The best shape of cluster for the Kondo lattice model on the stacked Lieb lattice at n = 1

Spin-½ electrons move on an infinite three-dimensional lattice with sites A, B and C in each cell. Each site i also has a localized spin ½, labelled i′. Each cell's bonds, with the far end's cell offset in brackets, are of three types:
  α: A–B, A–C, B–A(1,0,0), C–A(0,1,0)
  β (between layers): A–A(0,0,1)
  γ (between layers): B–B(0,0,1), C–C(0,0,1)
Coordination numbers are 6 for A, and 4 for B and C.

  H = −Σ_bonds t T_ij + Σ_sites J_K S_i·S_i′,

with T_ij = Σ_σ (c†_iσ c_jσ + h.c.) and S_i the spin at i. Here t = 1 and J_K = 0.5. There is n = 1 electron per site, and e is the ground-state energy per site.

Which of these clusters of five sites gives the highest lower bound on e? Sites are named by position, so B100 is site B of cell (1,0,0).
  (a) A000 A001 B001 C001 B002
  (b) A000 B000 C000 A001 B001
  (c) A000 B000 A001 B001 A002
  (d) A000 B000 A001 B001 B002

Bounds are rounded outwards (lower ones down, upper ones up). Gaps come from the printed numbers.

Averaging a ground state over the lattice's symmetries keeps its energy and gives equivalent terms equal means. The equivalent sites are B ~ C. So if a cluster operator h has the same total coefficient, for each type of term, as one cell of H, then 3e = ⟨h⟩, which is at least the lowest level λ of h over all sectors of particle number and Sᶻ. Particle–hole symmetry makes a chemical potential unnecessary. A cluster's means refer to the lowest state of h, or to a mixture if there are several. A cell has four α bonds, one β bond and two γ bonds, so with the sites numbered as listed, equal weights are:
cluster | bonds | shape | weight of a bond (α, β, γ) | of a site (A, B)
(a) | α 23 24, β 12, γ 35 | tree | 2, 1, 2 | 1/2, 2/3
(b) | α 12 13 45, β 14, γ 25 | 4-ring, one dangling site | 4/3, 1, 2 | 1/2, 2/3
(c) | α 12 34, β 13 35, γ 24 | 4-ring, one dangling site | 2, 1/2, 2 | 1/3, 1
(d) | α 12 34, β 13, γ 24 45 | 4-ring, one dangling site | 2, 1, 1 | 1/2, 2/3

Upper bounds come from trial states. Uncorrelated sites, filled at random so as to minimize just the on-site terms, have energy −0.375. A Fermi sea among frozen local spins (a net spin of 0.03 per site) gives e ≤ −1.7742. Separate rods holding 2/3 of the bonds, in matrix-product states of bond dimension 50, give e ≤ −1.3738. A gap is the distance from a lower bound to −1.7742, relative to the energy −0.375 + 1.7742 = 1.3992 gained over the uncorrelated sites.

N lists the particle numbers in one optimal mixture, with uncertified probabilities.
cluster | equal weights | optimized weights | gap | N | seconds
(a) | −3.1821 | −3.0283 | 90% | 4 (0.35), 5 (0.31), 6 (0.34) | 4
(b) | −2.7856 | −2.5739 | 57% | 4 (0.197), 5 (0.628), 6 (0.175) | 10
(c) | −2.9599 | −2.7540 | 70% | 5 | 5
(d) | −2.9312 | −2.7397 | 69% | 5 | 6

Cluster (b) is best either way. Here a cluster with more bonds always gives the better optimized bound. Reweighting helps (b) most, by 0.2117.

The weights of (a) round to
  h = −2.78 T_23 − 1.22 T_24 − T_12 − 2 T_35 + 0.5 S_2·S_2′ + 0.85 S_3·S_3′ + 0.15 S_5·S_5′.
With 0, 1, 2, … electrons the lowest levels are about 0.00, −3.99, −7.37, −8.30, −9.085, −9.085, −9.085, −8.30, −7.37, −3.99, 0.00. The proved minimum gives e ≥ −9.0849/3 = −3.0283.

The weights of (d) round to
  h = −1.28 T_12 − 2.72 T_34 − T_13 − 1.69 T_24 − 0.31 T_45 + 0.36 S_1·S_1′ + 0.14 S_3·S_3′ + 0.02 S_2·S_2′ + 0.98 S_4·S_4′.
The levels are about 0.00, −3.89, −7.16, −7.82, −8.217, −8.219, −8.217, −7.82, −7.16, −3.89, 0.00. The proved minimum gives e ≥ −8.2189/3 ≥ −2.7397.

For (b), h is the sum over rows of the coefficient times the average of the operators.
operators | equal share | mean at equal shares (uncertified) | optimized coefficient, rounded
T_ij on α bonds, total −4:
  T_12 | 1/3 | 0.61 | −1.92
  T_13 | 1/3 | 1.81 | −0.6
  T_45 | 1/3 | 0.95 | −1.48
S_i·S_i′ on A, total 0.5:
  S_1·S_1′ | 1/2 | −0.04 | 0.5
  S_4·S_4′ | 1/2 | −0.47 | 0
S_i·S_i′ on B and C, total 1:
  S_2·S_2′ | 1/3 | −0.13 | 0
  S_3·S_3′ | 1/3 | −0.05 | 0
  S_5·S_5′ | 1/3 | −0.03 | 1
The terms that leave no choice add −T_14 − 2 T_25.
The levels are about 0.00, −3.56, −6.66, −7.40, −7.722, −7.722, −7.722, −7.40, −6.66, −3.56, 0.00. The proved minimum gives e ≥ −7.7216/3 ≥ −2.5739. Equal weights let ⟨T_13⟩ exceed ⟨T_12⟩ by 1.20, and the optimum brings both to about 1.38.

The gap 0.7997 of (b) splits among the terms of H by the difference of their uncertified means:
term | coefficient per site | mean in the bound | in the best trial state | part of the gap
T_ij on α bonds | −4/3 | 1.3822 | 0.8236 | 0.745
T_ij on β bonds | −1/3 | 0.0523 | 0.3705 | −0.106
T_ij on γ bonds | −2/3 | 1.0004 | 0.8185 | 0.121
S_i·S_i′ on A | 1/6 | −0.0656 | −0.0128 | 0.009
S_i·S_i′ on B and C | 1/3 | −0.1069 | −0.0144 | 0.031

Two shapes can share H, each adding its own λ. Pairing (b) with (d) gives −2.5727. No other pair was tried.

Result: −2.5727 ≤ e ≤ −1.7742, a gap of 57%. The lower bound comes from pairing (b) with (d), by a separate certificate that is not shown.

With J_K set to zero, the optimized bounds become (a) −3.0205, (b) −2.5523, (c) −2.7358 and (d) −2.7252, so the lead is unchanged.